A lower bound from overlapping impurity models for a C₁₂H₁₂ cation with one pentagon in the Hubbard model

The neutral parent is C₁₂H₁₂, with the SMILES [CH2]C(=C)C(=C)C1=CC(=C)C([CH2])=C1. Its 12 carbons, numbered in that order, have one π orbital each, and the 12 bonds are 1–2–3, 4–5, 6–7–8–9, 10–11, 2–4, 4–6, 6–12, 8–10 and 10–12. The Hamiltonian is H = −t Σ hᵢⱼ + U Σ nᵢ↑nᵢ↓, where hᵢⱼ = Σσ (c†ᵢσ cⱼσ + h.c.) hops along a bond. Here t = 1 and U = 1.5, so energies are in units of t.

We bound E₀, the lowest energy of this finite lattice model with 11 π electrons, by writing H as small impurity models plus free electrons.

Bounds are rounded outwards (lower ones down, upper ones up). Gaps and their percentages come from the printed numbers.

The Hückel levels are −2.354, −1.906, −1.181, −1, −0.586, 0 (twice), 0.454, 0.835, 1.559, 2 and 2.180, so 11 free electrons leave an open shell, with one in the two orbitals at 0. The best determinant found gives −10.445 and a Lanczos vector of spin 1/2 over 731,808 determinants gives E₀ ≤ −10.910. The difference, 0.465, serves as the correlation energy.

Let P be the spin-summed density matrix of free electrons at a temperature τ. For τ = 0.2, the best of seven tried for single atoms, the chemical potential is −0.18 and the occupations, each rounded from its full value, are over 1.99 (×2), 1.99, 1.97, 1.77, 0.59 (×2), 0.08, 0.01 and under 0.01 (×3). In P, atom i is tied to just one other orbital, its bath fᵢ ∝ Σ Pᵢⱼcⱼ over j ≠ i. Since 1.5n↑n↓ = 0.75(n − 1)² + 0.75(n − 1), we take from H, for each atom, the two-orbital piece 0.75(nᵢ − 1)² − vΣσ(c†ᵢσfᵢσ + h.c.) + a(nᵢ − 1) + b(Σσ f†ᵢσfᵢσ − 1), with fᵢ normalized. What remains has no interaction, and the lowest energies of all the parts add up to a lower bound, although the fᵢ overlap. A piece's lowest energy is taken over all electron numbers. Below, fᵢ is row i of 100P, rounded and without its smallest entries, for the first of the equivalent atoms; v, a and b are tuned; and the slack is the piece's mean in the symmetry-averaged trial state less its bound.

atoms | fᵢ ∝ | v | a | b | energy ≥ | slack
1, 3 | 65c₂ − 21c₅ + 19c₃ − 7c₆ | 0.16 | 0.24 | −0.12 | −0.1427 | 0.082
2 | 65c₁ + 65c₃ + 37c₄ − 5c₇ − 5c₁₂ | 0.79 | 0.68 | 0.4 | −1.2640 | 0.053
4 | 78c₅ + 41c₆ + 37c₂ − 7c₈ − 7c₁₀ + 3c₇ + 3c₁₂ | 0.49 | 0.22 | 0.12 | −0.6766 | 0.038
5 | 78c₄ − 21c₁ − 21c₃ − 19c₇ − 19c₁₂ + 11c₉ + 11c₁₁ | 0.19 | 0.34 | 0.11 | −0.1721 | 0.066
6 | 58c₇ + 58c₁₂ + 41c₄ − 20c₉ − 20c₁₁ − 7c₁ − 7c₃ − 5c₈ − 5c₁₀ | 0.42 | 0.36 | 0.27 | −0.5468 | 0.042
7, 12 | 58c₆ + 53c₈ − 21c₁₁ − 19c₅ + 15c₉ − 13c₁₀ − 5c₂ + 3c₄ | 0.31 | 0.15 | −0.01 | −0.3553 | 0.082
8, 10 | 73c₉ + 53c₇ + 36c₁₀ − 13c₁₂ − 7c₄ + 7c₁₁ − 5c₆ | 0.63 | 0.41 | 0.28 | −0.9432 | 0.029
9, 11 | 73c₈ − 21c₁₂ − 20c₆ − 16c₁₁ + 15c₇ + 11c₅ + 7c₁₀ | 0.23 | 0.12 | −0.18 | −0.2364 | 0.072

The 12 pieces add up to at least −6.0147. H's one-body matrix less theirs has eigenvalues e = −1.854, −1.317, −0.687, −0.325, −0.324, −0.320, −0.317, −0.313, −0.186, 0.098, 0.462 and 0.803, and the remainder is Σ e(n − 1) over those orbitals, plus (U/2)(11 − 12) = −0.75. With 11 electrons Σ e(n − 1) is at least −5.055, so E₀ ≥ −0.75 − 5.055 − 6.0147 = −11.8197. The 12 pieces' slacks add up to 0.729, which is 80% of the 0.9097 between this and the upper bound.

With P unrounded, τ sets how far the baths reach. A piece can also be a bond with its baths (orthogonalized to it and each other), any one-body terms and tuned shares of U. Each bound is found and verified in about 0.5 s for atoms and 1.8 s for bonds, and gaps are shares of the correlation energy.

τ | neighbours' share of Σ Pᵢⱼ², i ≠ j | E₀ ≥ from 12 atoms | gap | E₀ ≥ from 12 bonds | gap
0.1 | 86% | −11.777 | 186% | −11.206 | 64%
0.2 | 89% | −11.766 | 184% | −11.206 | 64%
0.3 | 92% | −11.807 | 193% | −11.216 | 66%
0.5 | 96% | −11.884 | 209% | −11.243 | 72%
0.7 | 98% | −11.993 | 233% | −11.285 | 81%
1 | 99% | −12.127 | 262% | −11.334 | 91%
2 | 99.9% | −12.275 | 294% | −11.397 | 105%

At τ = 0.2, the 17 connected triples with their baths (up to six orbitals, 54 s) give E₀ ≥ −11.012, a gap of 22%. Without baths, the bounds and gaps are −14.053 (676%) for atoms, −12.916 (431%) for bonds, −12.169 (271%) for triples and −11.390 (103%) for connected sets of four. At best, −11.012 ≤ E₀ ≤ −10.910. At other U, the best of those temperatures give:

U | best determinant | E₀ ≤ | τ | E₀ ≥ from atoms | gap | τ | E₀ ≥ from bonds | gap
0.5 | −12.834 | −12.888 | 0.1 | −13.128 | 444% | 0.1 | −12.952 | 119%
1 | −11.629 | −11.841 | 0.1 | −12.368 | 249% | 0.1 | −12.004 | 77%
2 | −9.307 | −10.089 | 0.2 | −11.270 | 151% | 0.3 | −10.525 | 56%
4 | −6.266 | −7.702 | 0.7 | −9.738 | 142% | 1 | −8.530 | 58%
8 | −3.969 | −5.429 | 2 | −8.206 | 190% | 2 | −6.703 | 87%